Laser alignment of 1,1,1-trifluorodisilane at 100 GW/cm²

Treat 1,1,1-trifluorodisilane (SMILES F[Si](F)(F)[SiH3]) as a rigid rotor with polarizabilities 9.07, 7.4 and 7.39 Å³ along its principal axes of inertia a, b and c (B3LYP/def2-SVPD), in a linearly polarized, nonresonant laser. With no angular momentum about the polarization, a state is a function of the polarization's direction n = (x, y, z) in that frame. In GHz, with L = −i n×∇ on the unit sphere, rounded rotational constants, a coupling of 0.3163 per Å³·GW/cm² and an isotropic shift dropped,

H = 3.789 L_x² + 2.021 L_y² + 2.019 L_z² − 53.1x² − 0.3y².

Ignoring nuclear spin, bound the ground level E, the distance δ to the lowest level that is odd under n → −n, and the alignment ⟨x²⟩. All claims are about this model, not about experiment.

Bounds, including derived ones, are rounded outwards (lower ones down, upper ones up). Percentages come from the printed numbers.

Write X = x², Y = y² and Z = z², so that X + Y + Z = 1. Since ‖(iL_x − w·yz)ψ‖² ≥ 0, L_x² ≥ w(Z − Y) − w²YZ for any real w, and cyclically for the other axes. The choices w = (−0.01, 4.54, −4.53) give

3.789 L_x² ≥ −0.03789(Z − Y) − 0.0003789YZ,
2.021 L_y² ≥ 9.17534(X − Z) − 41.6560436ZX,
2.019 L_z² ≥ −9.14607(Y − X) − 41.4316971XY,

so H ≥ U ≈ −34.779X − 9.408Y − 9.213Z − 0.0004YZ − 41.656ZX − 41.432XY. A quadratic on a triangle is lowest at a corner, or at a stationary point of an edge or of the inside. The corners give −34.779, −9.408 and −9.213, and the stationary points −36.332 at (0.807, 0, 0.193) and −36.335 at (0.806, 0.194, 0). Hence E ≥ −36.34, where the potential alone gives −53.1.

The table shows what each square is worth, with the other w's optimized again. If the w's add to zero, U is the local energy of the exponential of a quadratic form, as in Barta's method. Slack is the distance to the best upper bound below, −34.586499689, relative to the zero-point energy 18.5.

choice | bound | slack
all three free | −36.34 | 9.5%
sum zero: (−0.01, 4.5, −4.49) | −36.34 | 9.5%
without 3.789 L_x² | −36.35 | 9.5%
without 2.021 L_y² | −42.23 | 41%
without 2.019 L_z² | −42.20 | 41%

Here the third free parameter gains almost nothing over Barta's form.

From above, |x|⁴ has ⟨x²⟩ = 9/11 and energy 4.04·16/7 − 53.1·9/11 − 0.3/11, so E ≤ −34.23, too high by 1.9% of the zero-point energy. To converge, keep the spherical harmonics of one parity up to degree J (Ritz's upper bound), and among the rest replace the potential by −53.1. That lowers H and leaves only degree J + 2 coupled, while higher degrees lie above 2.019(J + 4)(J + 5) − 53.1.

J (even, odd) | E | odd level | δ | time
0, 1 | [−49, −17] | [−43, −27] | [−26, 22] | 10 ms
2, 3 | [−36.7, −32.6] | [−34.85, −34.06] | [−2.3, 2.7] | 10 ms
4, 5 | [−34.62, −34.50] | [−34.542, −34.527] | [−0.05, 0.10] | 10 ms
6, 7 | [−34.5868, −34.5854] | [−34.538472, −34.538372] | [0.0469, 0.0485] | 20 ms
8, 9 | [−34.5865004, −34.5864942] | [−34.53845799, −34.53845765] | [0.0480362, 0.0480428] | 20 ms
10, 11 | [−34.586499705, −34.586499689] | [−34.538457952, −34.538457950] | [0.0480417, 0.0480418] | 30 ms

This passes the three squares at J = 4. Without the laser δ would be 4.04, so it is now 0.012 of that. E is concave in the coefficient 53.1 of −x², with slope −⟨x²⟩. It is at least −34.18612 at 52.6 and −34.9874 at 53.6, and at most −34.58649 midway. So (−34.18612 + 34.58649)/0.5 ≤ ⟨x²⟩ ≤ (−34.58649 + 34.9874)/0.5, and the a axis of 1,1,1-trifluorodisilane has 0.8007 ≤ ⟨x²⟩ ≤ 0.8019. The last Ritz state has means (0.801, 0.099, 0.099) for (X, Y, Z), uncertified.

Gaps and ratios use the printed bounds unless stated. Intermediate decimals and uncertified values are each rounded from full precision.